SU(3) electrons at fillings 1/3, 4/5 and 7/3 of the n = 1 Landau level, in a square quantum well

Electrons with three degenerate flavours on the infinite plane are confined to the n = 1 Landau level, with ν particles per flux quantum. Lengths are in magnetic lengths ℓ, and energies in e²/ℓ. The heights z and z′ are averaged over the lowest subband of a well of width 1.5, with density ∝ sin²(πz/1.5). The pair potential is v(r) = ⟨1/√(r² + (z − z′)²)⟩, with transform v̂(k) = (2π/k)⟨exp(−k|z − z′|)⟩. The level's form factor is F = 1 − (1/2)x, with x = k². We bound ε, the least interaction energy per particle less the uniform mean field, over all flavour states, in this projected model.

Bounds are rounded outwards: lower ones and their terms down, and upper ones (the trial states' energies) up. Gaps and percentages come from the printed numbers.

The guiding centres Rⱼ have a structure factor s = ⟨|Σⱼ exp(ik·Rⱼ)|²⟩/N ≥ 0, averaged over angles and without the mean density's peak. Write x = k² and [f] = ∫s f exp(−x/2) dx. A particle has on average aₘ = 2ν − 2(−1)ᵐ + [Lₘ] ≥ 0 partners of relative angular momentum m, with Laguerre's Lₘ(x). Swapping a pair's flavours gives −(−1)ᵐ, so the SU(3) generators' structure factor, also nonnegative, has moments [Lₘ]′ = 16/3 − (4/3)aₘ for even m and −16/3 + (2/3)aₘ for odd m. Pairs of holes can't be negative in number either, so aₘ ≥ 16 − 24/ν for odd m and 8 − 12/ν for even m. With U = (1 − (1/2)x)² v̂/(4π), ε = ε₀ + [U]/2, where ε₀ = −½∫U exp(−x/2) dx = −0.36707, rounded down. Since s ≥ 0, any W ≤ U has [W] ≤ [U], and any Y ≥ 0 has [Y] ≥ 0. A certificate is a W whose moment the constraints bound from below. Interval arithmetic proves each inequality for all x > 0.

ν = 1/3.
W = 0.052L₀ + 0.05L₂ + 0.01L₃ = 0.112 − 0.13x + 0.08x²/2 − 0.01x³/6 ≤ U

x | 0.5 | 1 | 2.2 | 4 | 8.7 | 15
U | 0.3234 | 0.0939 | 0.0022 | 0.1471 | 0.9167 | 2.217
W | 0.0568 | 0.0203 | 0.0019 | 0.1253 | 0.9111 | 1.537

So [W] = 0.184 − 0.224ν + 0.052a₀ + 0.05a₂ + 0.01a₃, and ε ≥ −0.36707 + 0.05466 = −0.31241.

ν = 4/5.
W = (839/30000)L₀ + 0.02835L₂ + 0.00051L₅ = 2131/37500 − 0.05925x + 0.03345x²/2 − 0.0051x³/6 + 0.00255x⁴/24 − 0.00051x⁵/120 ≤ U
Y = 0.00001L₀ ≥ 0

x | 0.5 | 1 | 1.9 | 2 | 4 | 8.3 | 15.2
U | 0.3234 | 0.0939 | 0.0006 | 0 | 0.1471 | 0.8411 | 2.260
W | 0.0313 | 0.0136 | 0.0001 | −9×10⁻⁶ | 0.0559 | 0.5681 | 2.259
Y | 0.00001 | 0.00001 | 0.00001 | 0.00001 | 0.00001 | 0.00001 | 0.00001

So [W] − [Y]′ = 0.11156 − (2131/18750)ν + 0.02798a₀ + 0.02835a₂ + 0.00051a₅, and ε ≥ −0.36707 + 0.01031 = −0.35676.

ν = 7/3.
W = (673/15000)L₀ + 0.0434L₂ + 0.0056L₃ = 176/1875 − 0.1036x + 0.0602x²/2 − 0.0056x³/6 ≤ U
Y = 0.0001L₀ ≥ 0

x | 0.5 | 1 | 2.1 | 4 | 7 | 12.7
U | 0.3234 | 0.0939 | 0.0006 | 0.1471 | 0.6049 | 1.724
W | 0.0495 | 0.0194 | 0.0004 | 0.1013 | 0.5234 | 1.721
Y | 0.0001 | 0.0001 | 0.0001 | 0.0001 | 0.0001 | 0.0001

So [W] − [Y]′ ≥ 0.01132 + 0.045(a₀ − 20/7) + 0.0434(a₂ − 20/7) + 0.0056(a₃ − 40/7), and ε ≥ −0.36707 + 0.00566 = −0.36141.

Upper bounds come from Hartree–Fock states with full flavours and one partly filled. Uniform occupation f of a flavour gives its particles fε₀.

State | ν = 1/3 | ν = 4/5 | ν = 7/3
uniform occupation | −0.1223 | −0.2936 | −0.3321
stripes | −0.2642 (period 5.1) | −0.3323 (period 5.5) | −0.3523 (period 5.1)
triangular Wigner crystal | −0.2766 | −0.3406 (of holes) | −0.3541
triangular crystal of 2-particle bubbles | −0.2728 | −0.3287 (of holes) | −0.3536
triangular crystal of 3-particle bubbles | −0.2441 | – | −0.3495

Optimized lower bounds follow, first from the pair constraints up to a given m, and last with one group of them left out.

Constraints | ν = 1/3 | ν = 4/5 | ν = 7/3 | Time
s ≥ 0 alone | −0.3671 | −0.3671 | −0.3671 | –
m ≤ 1 | −0.3671 | −0.3671 | −0.3671 | 0.04 s
m ≤ 3 | −0.3119 | −0.3583 | −0.3614 | 0.1 s
m ≤ 5 | −0.3112 | −0.3568 | −0.3614 | 0.07 s
m ≤ 7 | −0.3110 | −0.3567 | −0.3613 | 0.1 s
m ≤ 11 | −0.3107 | −0.3566 | −0.3613 | 0.2 s
m ≤ 15 | −0.3106 | −0.3566 | −0.3613 | 0.3 s
m ≤ 19 | −0.3106 | −0.3566 | −0.3613 | 0.3 s
m ≤ 19 without aₘ ≥ 0 | −0.3671 | −0.3671 | −0.3613 | –
m ≤ 19 without the flavour channel | −0.3106 | −0.3566 | −0.3613 | –
m ≤ 19 without hole pairs | – | – | −0.3671 | –

With gaps relative to the best trial energy:
At ν = 1/3, −0.3106 ≤ ε ≤ −0.2766 (12%); at maximal polarization, the pair constraints of the one partly filled flavour give ε ≥ −0.3103.
At ν = 4/5, −0.3566 ≤ ε ≤ −0.3406 (4.7%); at maximal polarization, the pair constraints of the one partly filled flavour give ε ≥ −0.3452.
At ν = 7/3, −0.3613 ≤ ε ≤ −0.3541 (2.0%); at maximal polarization, the pair constraints of the one partly filled flavour give ε ≥ −0.3590.

The first amplitudes at the relaxations' optima are uncertified, and 0 means under 0.0005.

m | 0 | 1 | 2 | 3 | 4 | 5 | 6 | 7
pseudopotential Vₘ | 0.543 | 0.404 | 0.395 | 0.307 | 0.260 | 0.230 | 0.209 | 0.193
ν = 1/3: aₘ with pair constraints | 0 | 0.14 | 0 | 0 | 0 | 4.24 | 1.99 | 0
in the best trial state | 0 | 0.28 | 0 | 1.40 | 0 | 2.08 | 0 | 1.52
ν = 4/5: aₘ with pair constraints | 0 | 3.07 | 0 | 0.93 | 4.29 | 0 | 0 | 4.84
in the best trial state | 0 | 3.00 | 0 | 3.04 | 0 | 3.18 | 0 | 3.35
ν = 7/3: aₘ with pair constraints | 2.86 | 6.39 | 2.86 | 5.71 | 3.84 | 6.40 | 2.86 | 5.71